A vacancy with 18 nuclei, in a field

An electron spin 1/2 has H = 500 Sᶻ + Σ A S·I (model values, MHz) with 3 × ¹⁴N (I = 1, A = 50), 6 × ¹¹B (I = 3/2, A = 24), 3 × ¹¹B (I = 3/2, A = 15), 3 × ¹⁴N (I = 1, A = 4) and 3 × ¹⁴N (I = 1, A = −10). Bound the lowest energy E at M = Sᶻ + Σ Iᶻ = −9, 0 and 7.

Bounds are rounded outwards (lower ones down, upper ones up), and the pieces' minima and the coefficients in Hψ/ψ are rounded down. Gains and percentages come from the printed bounds.

A star of bonds has no sign problem, so by Perron–Frobenius each group's total spin K is maximal in the lowest state, K = (3, 9, 9/2, 3, 3). Give each a piece A S·K + βSᶻ − μm, with m = Sᶻ + Kᶻ. These sum to H − μM if Σβ = 500 + 4μ, and then E ≥ μM + the sum of their minima. Their lower Breit–Rabi levels are −A/4 − μm − ½√(A²(K+½)² + 2Aβm + β²), or AK/2 ± β/2 − μm in the stretched states m = ±(K+½). With μ = 0, β = (271, 124, 84, 21, 0) gives E ≥ −219.754 − 177.721 − 79.184 − 17.256 − 15.000 = −508.915 at every M.

Barta's bound is E ≥ min Hψ/ψ for any ψ > 0, with the off-diagonal elements made negative. View a group as 2K qubits with n up, and take ψ = Π zⁿ. To the diagonal energy, flip-flops add −Σ|A|z(2K − n)/2 with the electron up, and −Σ|A|n/(2z) with it down.

M = −9. The basis state Sᶻ = −1/2, Kᶻ = (3, −1, −9/2, −3, −3) gives E ≤ −(500 + 50×3 − 24×1 − 15×9/2 − 4×3 + 10×3)/2 = −288.25. With μ = −10.5 the minima are:
  A = 50, β = 92, at m = 1/2: −12.5 + 5.25 − ½√(175² + 4600 + 92²) ≥ −111.760
  A = 24, β = 284, at m = −3/2: −6 − 15.75 − ½√(228² − 20448 + 284²) ≥ −189.226
  A = 15, β = 108, at m = −3: −3.75 − 31.5 − ½√(75² − 9720 + 108²) ≥ −78.750
  A = 4, β = 5, at m = −7/2 (stretched): 6 − 2.5 − 36.75 ≥ −33.250
  A = −10, β = −31, at m = −5/2: 2.5 − 26.25 − ½√(35² − 1550 + 31²) ≥ −36.360
So E ≥ −111.760 − 189.226 − 78.750 − 33.250 − 36.360 + 94.5 = −354.846. With z = (1.6, 1.1, 0.47, 1, 1), Hψ/ψ is at least:
  electron up, Σn = 13: −509.075 + 65n₁ + 25.2n₂ + 11.025n₃ + 4n₄, least at (0, 0, 1, 6, 6): −474.05
  electron down, Σn = 14: −42.25 − 40.625n₁ − 22.91n₂ − 23.458n₃ − 4n₄, least at (6, 0, 8, 0, 0): −473.664
So E ≥ −474.05 by Barta. Diagonalizing 3718 states certifies [−337.761, −337.760], with ⟨Kᶻ⟩ ≈ (1.65, −1.12, −3.23, −2.97, −2.93).

M = 0. The basis state Sᶻ = −1/2, Kᶻ = (3, 8, −9/2, −3, −3) gives E ≤ −(500 + 50×3 + 24×8 − 15×9/2 − 4×3 + 10×3)/2 = −396.25. With μ = −7.6 the minima are:
  A = 50, β = 84.5, at m = 5/2: −12.5 + 19 − ½√(175² + 21125 + 84.5²) ≥ −114.837
  A = 24, β = 261.6, at m = 9/2: −6 + 34.2 − ½√(228² + 56505.6 + 261.6²) ≥ −182.112
  A = 15, β = 140.5, at m = −1: −3.75 − 7.6 − ½√(75² − 4215 + 140.5²) ≥ −84.066
  A = 4, β = 8.7, at m = −7/2 (stretched): 6 − 4.35 − 26.6 ≥ −24.950
  A = −10, β = −25.7, at m = −5/2: 2.5 − 19 − ½√(35² − 1285 + 25.7²) ≥ −28.753
So E ≥ −114.837 − 182.112 − 84.066 − 24.950 − 28.753 = −434.718. With z = (1.9, 1.9, 1, 1, 1), Hψ/ψ is at least:
  electron up, Σn = 22: −762.65 + 72.5n₁ + 34.8n₂ + 15n₃ + 4n₄, least at (0, 1, 9, 6, 6): −568.85
  electron down, Σn = 23: −42.25 − 38.158n₁ − 18.316n₂ − 15n₃ − 4n₄, least at (6, 17, 0, 0, 0): −582.57
So E ≥ −582.57 by Barta. Diagonalizing 6650 states certifies [−417.123, −417.122], with ⟨Kᶻ⟩ ≈ (2.50, 5.16, −1.29, −2.97, −2.95).

M = 7. The basis state Sᶻ = −1/2, Kᶻ = (3, 9, 3/2, −3, −3) gives E ≤ −(500 + 50×3 + 24×9 + 15×3/2 − 4×3 + 10×3)/2 = −453.25. With μ = −5.5 the minima are:
  A = 50, β = 180, at m = 5/2: −12.5 + 13.75 − ½√(175² + 45000 + 180²) ≥ −163.086
  A = 24, β = 170, at m = 13/2: −6 + 35.75 − ½√(228² + 53040 + 170²) ≥ −153.229
  A = 15, β = 135, at m = 2: −3.75 + 11 − ½√(75² + 8100 + 135²) ≥ −82.123
  A = 4, β = 14, at m = −7/2 (stretched): 6 − 7 − 19.25 ≥ −20.250
  A = −10, β = −21, at m = −7/2 (stretched): −15 + 10.5 − 19.25 ≥ −23.750
So E ≥ −163.086 − 153.229 − 82.123 − 20.250 − 23.750 − 38.5 = −480.938. With z = (2.4, 3.4, 6.1, 1, 1), Hψ/ψ is at least:
  electron up, Σn = 29: −1505.9 + 85n₁ + 52.8n₂ + 53.25n₃ + 4n₄, least at (0, 17, 0, 6, 6): −584.3
  electron down, Σn = 30: −42.25 − 35.417n₁ − 15.53n₂ − 8.73n₃ − 4n₄, least at (6, 18, 6, 0, 0): −586.672
So E ≥ −586.672 by Barta. Diagonalizing 4815 states certifies [−465.094, −465.093], with ⟨Kᶻ⟩ ≈ (2.88, 8.18, 2.39, −2.98, −2.98).

Each bound's distance from the upper end of E's enclosure, relative to that end's gain below the basis state. The last two bounds optimize a log ψ that is quadratic in the n's:
M | gain | pieces | Barta | quadratic, lower | quadratic, upper
−9 | 49.51 | 35% | 275% | −341.74 (8.0%) | −337.724 (0.073%)
0 | 20.872 | 84% | 793% | −422.65 (26%) | −417.045 (0.37%)
7 | 11.843 | 134% | 1027% | −473.32 (69%) | −465.005 (0.74%)